Relaxation rate of a facilitated spin chain with a softened constraint

In equilibrium the sites of an infinite chain independently hold 0 or 1, with probabilities 2/3 and 1/3. Site i is redrawn at rate 1 if at least one of the sets {i − 1, i + 1, i + 3}, {i − 1, i + 2, i + 3} and {i + 1, i + 2, i + 3} holds only 1's, and at rate 1/20 otherwise. Bound the generator's gap Δ.

All bounds are rounded outwards (lower ones down, upper ones up). The percentage width comes from the printed bounds.

Minus the generator is H = Σhᵢ, where hᵢ = g(1 − average over site i), and the rate g depends on the context, which is written with a dot for that site. Comparison with independent sites gives Δ ≥ 1/20.

On 2 free sites (in parentheses) between fixed ones, the slowest blocks of H are
0(00,01,10,11)000 (and 6 more with this spectrum): [[2,−1,−1,0], [−2,3,0,−1], [−2,0,3,−1], [0,−2,−2,4]]/60, eigenvalues 0, 1/20 (×2), 1/10
0(00,01,10,11)011 (and 4 more with this spectrum): [[2,−1,−1,0], [−2,3,0,−1], [−2,0,22,−20], [0,−2,−40,42]]/60, characteristic polynomial x(20x − 1)(600x² − 660x + 41), eigenvalues 0, 1/20, (33 − √843)/60, (33 + √843)/60
0(00,01,10,11)111: [[21,−20,−1,0], [−40,60,0,−20], [−2,0,22,−20], [0,−40,−40,80]]/60, characteristic polynomial x(x − 1)(60x² − 123x + 25), eigenvalues 0, 0.229, 1, 1.82
1(00,01,10,11)011: [[2,−1,−1,0], [−2,22,0,−20], [−2,0,22,−20], [0,−40,−40,80]]/60, characteristic polynomial x(30x − 11)(30x² − 52x + 3), eigenvalues 0, (26 − √586)/30, 11/30, (26 + √586)/30
1(00,01,10,11)110: [[21,−1,−20,0], [−2,22,0,−20], [−40,0,41,−1], [0,−40,−2,42]]/60, eigenvalues 0, 1/20, 1, 21/20

On 3 free sites, the slowest blocks of H are
0(000,001,010,011,100,101,110,111)000 (and 3 more with this spectrum): [[3,−1,−1,0,−1,0,0,0], [−2,4,0,−1,0,−1,0,0], [−2,0,4,−1,0,0,−1,0], [0,−2,−2,5,0,0,0,−1], [−2,0,0,0,4,−1,−1,0], [0,−2,0,0,−2,5,0,−1], [0,0,−2,0,−2,0,5,−1], [0,0,0,−2,0,−2,−2,6]]/60, eigenvalues 0, 1/20 (×3), 1/10 (×3), 3/20
0(000,001,010,011,100,101,110,111)010 (and 2 more with this spectrum): [[3,−1,−1,0,−1,0,0,0], [−2,4,0,−1,0,−1,0,0], [−2,0,4,−1,0,0,−1,0], [0,−2,−2,5,0,0,0,−1], [−2,0,0,0,4,−1,−1,0], [0,−2,0,0,−2,24,0,−20], [0,0,−2,0,−2,0,5,−1], [0,0,0,−2,0,−40,−2,44]]/60, characteristic polynomial x(20x − 1)²(10x − 1)²(18000x³ − 22500x² + 3630x − 137), eigenvalues 0, 1/20 (×2), 0.0569, 1/10 (×2), 0.125, …

Upper bounds. A test function Σₓe^(ikx)uₓ gives Δ ≤ f/S, its Dirichlet form over its variance, per site. Below, [w] is 1 where the string w occurs and 0 elsewhere. For u = [000] at k = 0, f sums probability × rate × |change|² over one direction of each move that contributes: 00(1→0)00 16/243 × 1/30 × 9; 00(1→0)01 8/243 × 1/30 × 4; 00(1→0)10 8/243 × 1/30 × 1; 00(1→0)110 8/729 × 1/30 × 1; 00(1→0)111 4/729 × 2/3 × 1; 10(1→0)00 8/243 × 1/30 × 4; 10(1→0)01 4/243 × 1/30 × 1; 1(1→0)00 4/81 × 1/30 × 1. S is the Fourier sum of the covariances at all distances, and both come from unrounded values. The best few distinct bounds from each length of string, with k the best multiple of π/2 or π/3 for each u:
u | mean | covariance at distance 0, 1, … | k | S | f | Δ ≤
[0] | 2/3 | 2/9 | 0 | 2/9 | 107/3645 | 107/810
[00] | 4/9 | 20/81, 8/81 | 0 | 4/9 | 128/3645 | 32/405
[01] | 2/9 | 14/81, −4/81 | π | 22/81 | 163/3645 | 163/990
[000] | 8/27 | 152/729, 80/729, 32/729 | 0 | 376/729 | 392/10935 | 49/705
[100] | 4/27 | 92/729, −16/729, −16/729 | π/2 | 124/729 | 208/10935 | 52/465
[0000] | 16/81 | 1040/6561, 608/6561, 320/6561, 128/6561 | 0 | 3152/6561 | 0.03646 | 0.0759
[00000] | 32/243 | 0.114, 0.0704, 0.0412, 0.0217, … | 0 | 0.3983 | 0.03355 | 0.0843
[000000] | 64/729 | 0.0801, 0.0508, 0.0313, 0.0183, … | 0 | 0.308 | 0.0289 | 0.0939
Optimizing u on 2, 3, 7, 9 sites (2, 4, 64, 256 parameters, 0.6 s) gives Δ ≤ 0.0783, 0.0672, 0.0597, 0.0593 at k = 0.

Lower bounds. Let εₘ be the least nonzero level of m consecutive terms with the worst fixed boundary. Terms more than 3 apart commute, so their products are ≥ 0, and ‖h‖ ≤ 1. Squaring the block and adding its translates, as Knabe did, then gives Δ ≥ (mεₘ − 3²)/(m − 3), which no length below makes positive. More flexibly, a semidefinite program makes Σᵢⱼhᵢhⱼ/(m − |i − j|) − γΣhᵢ/m + Y⊗1 − 1⊗Y ≥ 0 on the block, where Y acts on the excited states of m − 1 terms, within each class of strings that they connect. Over all translates Y cancels and only distant products are missing, so H² ≥ γH and Δ ≥ γ.
m | largest matrix | εₘ ≥ | that boundary | unknowns in Y | γ | seconds
4 | 16 | 1/20 | 0…000 | 448 | fails (≈ −0.18) | 0.1
5 | 32 | 1/20 | 0…000 | 1920 | fails (≈ −0.046) | 2
6 | 64 | 1/20 | 0…000 | 7936 | 0.0162 | 73
7 | 128 | 0.049999 | 0…000 | – | not run | 0.1
8 | 256 | 0.049999 | 0…000 | – | not run | 0.5

What mattered at m = 6. Each version of that inequality is limited by a worst block state (uncertified), whose products at distance 0, 1, … add up to about the best γ, in units of its energy. With Y = 0 it has <1, 6, 68, 5, 4, 17% of its energy on successive terms, whereas Y forces equal shares.
version | % of its energy in the leading contexts | products by distance | γ
Y = 0 | 1·111: 19, 0·111: 19, 1·101: 9, 1·011: 8, the rest: 45 | 0.576, −0.008, −0.157, −0.658, 0.019, 0.0004 | none
no products beyond distance 3 | 1·011: 15, 1·010: 10, 1·000: 9, 1·101: 8, the rest: 58 | 0.370, −0.071, 0.006, −0.354 | none
full | 1·011: 12, 1·000: 12, 0·000: 12, 1·010: 9, the rest: 55 | 0.3084, −0.0216, −0.0054, −0.2941, 0.0186, 0.0104 | 0.0162

So 1/20 ≤ Δ ≤ 0.0593, a width of 16% of the upper bound.